A particle on a graph of six sites and eight bonds with two leads

A particle hops with amplitude −1 along the bonds 1–2, 2–3, 2–4, 3–4, 3–5, 4–5, 4–6, 5–6, and along semi-infinite chains: one at site 3 and one at site 4. The graph's sites have energies ε, and the chains' sites 0. Is the bottom of the spectrum, E₀, a bound state below the band edge −2?
  (a) ε = (0, 0, 0, 0, 0, 0)
  (b) ε = (0, 1, 0, 1, 1, 1)
  (c) ε = (0, 1, 1, 0, 0, 0)
  (d) ε = (2, 1, 1, 0, 1, 1)

Bounds are rounded outwards (lower ones down, upper ones up). Percentages come from the rounded numbers as printed.

(a) No hopping is positive, so for any positive ψ, H minus the ratios Hψ/ψ is a sum of squares. The least ratio is therefore a lower bound, even if ψ is not normalizable. Let ψ change by a factor x with each step out along a chain, where the ratio is then −x − 1/x. With x = 4/11 and ψ = (6, 19, 25, 29, 22, 16), Hψ on the graph is
  −19, −6 − 25 − 29 = −60, −19 − 29 − 22 − 100/11 = −870/11, −19 − 25 − 22 − 16 − 116/11 = −1018/11, −25 − 29 − 16 = −70, −29 − 22 = −51
The least ratio is −1018/319 there and −137/44 outside, so E₀ ≥ −1018/319 ≥ −3.1913.

For an upper bound, take x = 1/3 and ψ = (2, 6, 8, 9, 7, 5). A chain at site i has the amplitudes ψᵢx, ψᵢx², …, which add ψᵢ²x²/(1 − x²) to the squared norm and −2ψᵢ²x/(1 − x²) to the energy. Over the chains Σψᵢ² = 145, so ⟨H⟩ = [−2(12 + 48 + 54 + 72 + 56 + 63 + 45 + 35) − 145·(3/4)]/[259 + 145·(1/8)] = −7030/2217 ≤ −3.1709. As that is below −2, the particle binds.

Hence −3.1913 ≤ E₀ ≤ −3.1709, a gap of 1.7% of the trial state's binding energy (3.1709 − 2 = 1.1709). Numerically (uncertified) E₀ ≈ −3.1727, so the lower bound has 91% of the slack.

(b) With x = 1/2 and ψ = (7, 17, 29, 25, 19, 13), Hψ is
  −17, 17 − 7 − 29 − 25 = −44, −17 − 25 − 19 − 29/2 = −151/2, 25 − 17 − 29 − 19 − 13 − 25/2 = −131/2, 19 − 29 − 25 − 13 = −48, 13 − 25 − 19 = −31
The least ratio is −131/50 there and −5/2 outside, so E₀ ≥ −2.62.

For an upper bound, take x = 1/2 and ψ = (2, 5, 9, 8, 6, 4). Over the chains Σψᵢ² = 145, so ⟨H⟩ = [−2(10 + 45 + 40 + 72 + 54 + 48 + 32 + 24) + 25 + 64 + 36 + 16 − 145·(4/3)]/[226 + 145·(1/3)] = −2107/823 ≤ −2.5601. As that is below −2, the particle binds.

Hence −2.62 ≤ E₀ ≤ −2.5601, a gap of 11% of the trial state's binding energy (2.5601 − 2 = 0.5601). Numerically E₀ ≈ −2.5631, so the lower bound has 95% of the slack.

(c) With x = 2/5 and ψ = (4, 11, 15, 23, 18, 14), Hψ is
  −11, 11 − 4 − 15 − 23 = −31, 15 − 11 − 23 − 18 − 6 = −43, −11 − 15 − 18 − 14 − 46/5 = −336/5, −15 − 23 − 14 = −52, −23 − 18 = −41
The least ratio is −41/14 there and −29/10 outside, so E₀ ≥ −41/14 ≥ −2.9286.

For an upper bound, take x = 2/5 and ψ = (1, 3, 4, 6, 5, 4). Over the chains Σψᵢ² = 52, so ⟨H⟩ = [−2(3 + 12 + 18 + 24 + 20 + 30 + 24 + 20) + 9 + 16 − 52·(20/21)]/[103 + 52·(4/21)] = −6857/2371 ≤ −2.8920. As that is below −2, the particle binds.

Hence −2.9286 ≤ E₀ ≤ −2.8920, a gap of 4.1% of the trial state's binding energy (2.892 − 2 = 0.892). Numerically E₀ ≈ −2.8964, so the lower bound has 88% of the slack.

(d) With x = 5/11 and ψ = (3, 12, 16, 24, 14, 11), Hψ is
  6 − 12 = −6, 12 − 3 − 16 − 24 = −31, 16 − 12 − 24 − 14 − 80/11 = −454/11, −12 − 16 − 14 − 11 − 120/11 = −703/11, 14 − 16 − 24 − 11 = −37, 11 − 24 − 14 = −27
The least ratio is −703/264 there and −146/55 outside, so E₀ ≥ −703/264 ≥ −2.6629.

For an upper bound, take x = 1/2 and ψ = (1, 4, 6, 9, 5, 4). Over the chains Σψᵢ² = 117, so ⟨H⟩ = [−2(4 + 24 + 36 + 54 + 30 + 45 + 36 + 20) + 2 + 16 + 36 + 25 + 16 − 117·(4/3)]/[175 + 117·(1/3)] = −559/214 ≤ −2.6121. As that is below −2, the particle binds.

Hence −2.6629 ≤ E₀ ≤ −2.6121, a gap of 8.3% of the trial state's binding energy (2.6121 − 2 = 0.6121). Numerically E₀ ≈ −2.6185, so the lower bound has 87% of the slack.